Sharing the kinetic energy among the terms of the potential 0.25r + r^(3/2) + r³ in two dimensions

In the continuum in two dimensions, H = −∇² + V(r) (ħ = 1, mass ½), with V(r) = 0.25r + r^(3/2) + r³. Bound the lowest level E for |m| = 1, |m| = 2 and |m| = 4 by splitting H into three one-term problems. Errors, in brackets, are relative to the kinetic energy.

Bounds are rounded outwards (lower ones down, upper ones up), and the scaled levels ε are rounded down. Errors come from the printed numbers.

Give each term a share x of T = −∇². The lowest level of a sum is at least the sum of the lowest levels, which by scaling are 0.25^(2/3) x^(1/3) ε for 0.25r, x^(3/7) ε for r^(3/2) and x^(3/5) ε for r³. Each ε is the level for coefficients of unit size. It depends on λ, where the centrifugal term is (λ² − ¼)/r². Validated node counts bound ε from below. The best shares make ⟨T⟩ equal in the pieces' own ground states. Next, λ²/r² can have its own shares y, so that a piece's kinetic part is proportional to x(−d²/dr² − 1/(4r²)) + yλ²/r², and its own λ is λ√(y/x). The best y make the pieces agree on ⟨1/r²⟩ too. Moments are uncertified, as is a piece's slack, which is its energy in the true state minus its lowest level. Errors are measured from the middle of the true level's interval.

For |m| = 1, λ = 1, and the true level has 6.226804 < E < 6.226805, ⟨T⟩ ≈ 3.30 and ⟨1/r²⟩ ≈ 1.61. With ε = 2.87209, 3.49335 and 4.78991, equal shares give 0.7903 + 2.1815 + 2.4777, or E ≥ 5.44 (24%), and ⟨T⟩ ≈ 0.790, 2.80 and 4.46. Shares 0.0391, 0.251 and 0.7099 give 0.38686 + 1.93179 + 3.89983, or E ≥ 6.2184 (0.25%), with ⟨T⟩ ≈ 3.30, 3.30 and 3.30, and ⟨1/r²⟩ ≈ 1.75, 1.70 and 1.57. With both kinds of share:
term | x | y | own λ | ε | level | ⟨1/r²⟩ | share of slack
0.25r | 0.033 | 0.0461 | 1.1819 | 3.05451 | 0.38881 | 1.61 | 19%
r^(3/2) | 0.23 | 0.278 | 1.0994 | 3.64591 | 1.94205 | 1.61 | 57%
r³ | 0.737 | 0.6759 | 0.95765 | 4.67389 | 3.89188 | 1.61 | 24%
This sums to E ≥ 6.2227 (0.12%), so y removes 51% of the error. The radial function r exp(−½(r/b)²) has ⟨H⟩ ≈ 2/b² + 0.332335b + 1.60836b^(3/2) + 3.32335b³. At b = 0.778 that is 3.30423 + 0.25856 + 1.10370 + 1.56500, so E ≤ 6.2315 (0.14%). The radial function r exp(−½(r/b)^2.1) has ⟨H⟩ ≈ 2.191347/b² + 0.318384b + 1.505436b^(3/2) + 2.883684b³. At b = 0.815 that is 3.299103 + 0.259483 + 1.107640 + 1.561063, so E ≤ 6.22729 (0.015%).

For |m| = 2, λ = 2, and the true level has 9.520409 < E < 9.520410, ⟨T⟩ ≈ 5.14 and ⟨1/r²⟩ ≈ 0.840. With ε = 3.8175, 4.98674 and 7.64711, equal shares give 1.050 + 3.114 + 3.956, or E ≥ 8.12 (27%), and ⟨T⟩ ≈ 1.05, 4.00 and 7.12. Shares 0.0308, 0.215 and 0.7542 give 0.47489 + 2.58059 + 6.45638, or E ≥ 9.5118 (0.17%), with ⟨T⟩ ≈ 5.14, 5.14 and 5.14, and ⟨1/r²⟩ ≈ 0.894, 0.874 and 0.828. With both kinds of share:
term | x | y | own λ | ε | level | ⟨1/r²⟩
0.25r | 0.024 | 0.0347 | 2.4049 | 4.16794 | 0.47711 | 0.840
r^(3/2) | 0.18 | 0.233 | 2.2755 | 5.38451 | 2.58212 | 0.840
r³ | 0.796 | 0.7323 | 1.9183 | 7.406 | 6.45850 | 0.841
This sums to E ≥ 9.5177 (0.053%), so y removes 69% of the error. The radial function r² exp(−½(r/b)^2.1) has ⟨H⟩ ≈ 3.338697/b² + 0.39458b + 2.044553b^(3/2) + 4.935766b³. At b = 0.806 that is 5.139335 + 0.318031 + 1.479452 + 2.584400, so E ≤ 9.52122 (0.016%).

For |m| = 4, λ = 4, and the true level has 16.474015 < E < 16.474016, ⟨T⟩ ≈ 9.09 and ⟨1/r²⟩ ≈ 0.448. With ε = 5.42902, 7.78024 and 13.8888, equal shares give 1.494 + 4.859 + 7.184, or E ≥ 13.53 (32%), and ⟨T⟩ ≈ 1.49, 6.25 and 12.9. Shares 0.0222, 0.173 and 0.8048 give 0.605526 + 3.668101 + 12.192072, or E ≥ 16.4656 (0.093%), with ⟨T⟩ ≈ 9.09, 9.09 and 9.09, and ⟨1/r²⟩ ≈ 0.467, 0.460 and 0.445. With both kinds of share:
term | x | y | own λ | ε | level | ⟨1/r²⟩
0.25r | 0.016 | 0.024 | 4.8990 | 6.07793 | 0.60779 | 0.448
r^(3/2) | 0.14 | 0.182 | 4.5607 | 8.53147 | 3.67349 | 0.448
r³ | 0.844 | 0.794 | 3.8797 | 13.4972 | 12.19128 | 0.448
This sums to E ≥ 16.4725 (0.017%), so y removes 82% of the error. The radial function r⁴ exp(−½(r/b)^2.2) has ⟨H⟩ ≈ 6.377924/b² + 0.4841485b + 2.742454b^(3/2) + 8.29805b³. At b = 0.838 that is 9.082205 + 0.405716 + 2.103804 + 4.883240, so E ≤ 16.47497 (0.011%).